Four particles on a line with contact forces, of masses 1, 1, 1 and ∞

In the 1D continuum (ħ = 1), four particles with masses 1, 1, 1 and ∞ have
H = p₁²/2 + p₂²/2 + p₃²/2 + δ(x₁₂) − δ(x₁₃) − δ(x₁₄) − δ(x₂₃) − δ(x₂₄) − 2δ(x₃₄).
E is the bottom of the spectrum, with particle 4 fixed, with no exchange symmetry imposed. Here xᵢⱼ = xᵢ − xⱼ.

Final and intermediate bounds are rounded outwards (lower ones down, upper ones up). Percentage gaps come from the printed bounds.

1. Pairs. If the momentum k is conjugate to a separation x, the lowest level of ak² − gδ(x) is −g²/(4a). A sum of such terms is at least the sum of their minima, and repulsions can be dropped. If each particle splits its kinetic energy equally among its attractive pairs, they get a = 5/12, 1/4, 5/12, 1/4, 1/6, and E ≥ −(2/(5/12) + 2/(1/4) + 4/(1/6))/4 = −9.2.

2. Local energy. The kinks of ψ = exp(−(1/2)(−|x₁₂| + |x₁₃| + 2|x₁₄| + |x₂₃| + 2|x₂₄| + 4|x₃₄|)) cancel every δ. With the particles in a given order, ψ decays along each gap at a rate that sums the coefficients across it. Let Q = Σ (change of rate at a particle)²/(its mass). With rates in units of 1/2, Hψ/ψ = −(1/8)Q. Up to symmetry the orders are
1234: rates 2, 6, 8; Q = 2² + 4² + 2² = 24
1243: rates 2, 6, 6; Q = 2² + 4² + 6² = 56
1324: rates 2, 6, 8; Q = 2² + 4² + 2² = 24
1342: rates 2, 6, 2; Q = 2² + 4² + 2² = 24
1423: rates 2, 6, 6; Q = 2² + 6² = 40
3124: rates 6, 6, 8; Q = 6² + 2² = 40
By Barta's inequality the worst order, 1243, gives E ≥ −(1/8)·56 = −7.

3. The same ψ as a trial state. An order's weight is its relative multiplicity (1 unless marked) over the product of its rates:
Σ weights = 1/96 + 1/72 + 1/96 + 1/24 + 1/72 + 1/288 = 0.09375,
Σ weights·Q = 24/96 + 56/72 + 24/96 + 24/24 + 40/72 + 40/288 = 107/36 ≥ 2.9722,
so E ≤ −(1/8)·2.9722/0.09375 ≤ −3.962.

Result: −7 ≤ E ≤ −3.962. Relative to the trial state's total binding, 3.962, the gaps are 132% (equal shares) and 76.7% (local energy). Orders equivalent to 1243 hold 14.8% of ψ², and those equivalent to 1342, with the largest weight, hold 44.4%.

The same argument bounds each pair of fragments. Their largest Q (0 for one without attraction) add up to one of these values, each shown for one split:
234 and 1: 3² + 5² = 34
124 and 3: 1² + 3² = 10
123 and 4: 2² + 2² = 8
34 and 12: 4² = 16
24 and 13: 2² + 1² + 1² = 6
So the break-up threshold is at least −(1/8)·34 = −4.25, which is too low for −3.962 to prove binding.

Second case. Four particles with masses 1, 1, 1 and ∞ have
H = p₁²/2 + p₂²/2 + p₃²/2 − 3δ(x₁₂) + δ(x₁₃) − 6δ(x₁₄) + δ(x₂₃) − 6δ(x₂₄) − 6δ(x₃₄).

1. Pairs. If each particle splits its kinetic energy equally among its attractive pairs, they get a = 1/2, 1/4, 1/4, 1/2, and E ≥ −(9/(1/2) + 2·36/(1/4) + 36/(1/2))/4 = −94.5.

2. Local energy. The kinks of ψ = exp(−(1/2)(3|x₁₂| − |x₁₃| + 12|x₁₄| − |x₂₃| + 12|x₂₄| + 12|x₃₄|)) cancel every δ. With rates in units of 1/2, Hψ/ψ = −(1/8)Q. Up to symmetry the orders are
1234: rates 14, 22, 36; Q = 14² + 8² + 14² = 456
1243: rates 14, 22, 10; Q = 14² + 8² + 10² = 360
1324: rates 14, 26, 36; Q = 14² + 12² + 10² = 440
1342: rates 14, 26, 14; Q = 14² + 12² + 14² = 536
1423: rates 14, 26, 10; Q = 14² + 16² + 10² = 552
3124: rates 10, 26, 36; Q = 10² + 16² + 10² = 456
By Barta's inequality the worst order, 1423, gives E ≥ −(1/8)·552 = −69.

3. The same ψ as a trial state.
Σ weights = 1/11088 + 1/3080 + 1/13104 + 1/5096 + 1/3640 + 1/9360 ≤ 0.0010690,
Σ weights·Q = 456/11088 + 360/3080 + 440/13104 + 536/5096 + 552/3640 + 456/9360 ≥ 0.49713,
so E ≤ −(1/8)·0.49713/0.0010690 ≤ −58.13.

Result: −69 ≤ E ≤ −58.13. Relative to the trial state's total binding, 58.13, the gaps are 62.6% (equal shares) and 18.7% (local energy). Orders equivalent to 1423 hold 25.7% of ψ², and those equivalent to 1243, with the largest weight, hold 30.4%.

The same argument bounds each pair of fragments. Their largest Q (0 for one without attraction) add up to one of these values, each shown for one split:
234 and 1: 11² + 13² = 290
124 and 3: 15² + 15² = 450
123 and 4: 2² + 4² + 2² = 24
34 and 12: 12² + 3² + 3² = 162
24 and 13: 12² = 144
So the break-up threshold is at least −(1/8)·450 = −56.25, and the cluster is bound by at least 1.88.

Third case. Four particles with masses 1, 1, 1 and ∞ have
H = p₁²/2 + p₂²/2 + p₃²/2 − 3δ(x₁₂) − δ(x₁₃) − 4δ(x₁₄) − δ(x₂₃) − 4δ(x₂₄) − 2δ(x₃₄).

1. Pairs. If each particle splits its kinetic energy equally among its pairs, they get a = 1/3, 1/3, 1/6, 1/3, 1/6, 1/6, and E ≥ −(9/(1/3) + 2/(1/3) + 2·16/(1/6) + 4/(1/6))/4 = −62.25.

2. Local energy. The kinks of ψ = exp(−(1/2)(3|x₁₂| + |x₁₃| + 8|x₁₄| + |x₂₃| + 8|x₂₄| + 4|x₃₄|)) cancel every δ. With rates in units of 1/2, Hψ/ψ = −(1/8)Q. Up to symmetry the orders are
1234: rates 12, 18, 20; Q = 12² + 6² + 2² = 184
1243: rates 12, 18, 6; Q = 12² + 6² + 6² = 216
1324: rates 12, 16, 20; Q = 12² + 4² + 4² = 176
1342: rates 12, 16, 12; Q = 12² + 4² + 12² = 304
1423: rates 12, 16, 6; Q = 12² + 10² + 6² = 280
3124: rates 6, 16, 20; Q = 6² + 10² + 4² = 152
By Barta's inequality the worst order, 1342, gives E ≥ −(1/8)·304 = −38.

3. The same ψ as a trial state.
Σ weights = 1/4320 + 1/1296 + 1/3840 + 1/2304 + 1/1152 + 1/1920 = 1/324 ≤ 0.0030865,
Σ weights·Q = 184/4320 + 216/1296 + 176/3840 + 304/2304 + 280/1152 + 152/1920 = 383/540 ≥ 0.70925,
so E ≤ −(1/8)·0.70925/0.0030865 ≤ −28.72.

Result: −38 ≤ E ≤ −28.72. Relative to the trial state's total binding, 28.72, the gaps are 117% (equal shares) and 32.3% (local energy). Orders equivalent to 1342 hold 14.1% of ψ², and those equivalent to 1423, with the largest weight, hold 28.1%.

The same argument bounds each pair of fragments. Their largest Q add up to one of these values, each shown for one split:
234 and 1: 9² + 5² = 106
124 and 3: 11² + 11² = 242
123 and 4: 4² + 4² = 32
34 and 12: 4² + 3² + 3² = 34
24 and 13: 8² + 1² + 1² = 66
So the break-up threshold is at least −(1/8)·242 = −30.25, which is too low for −28.72 to prove binding.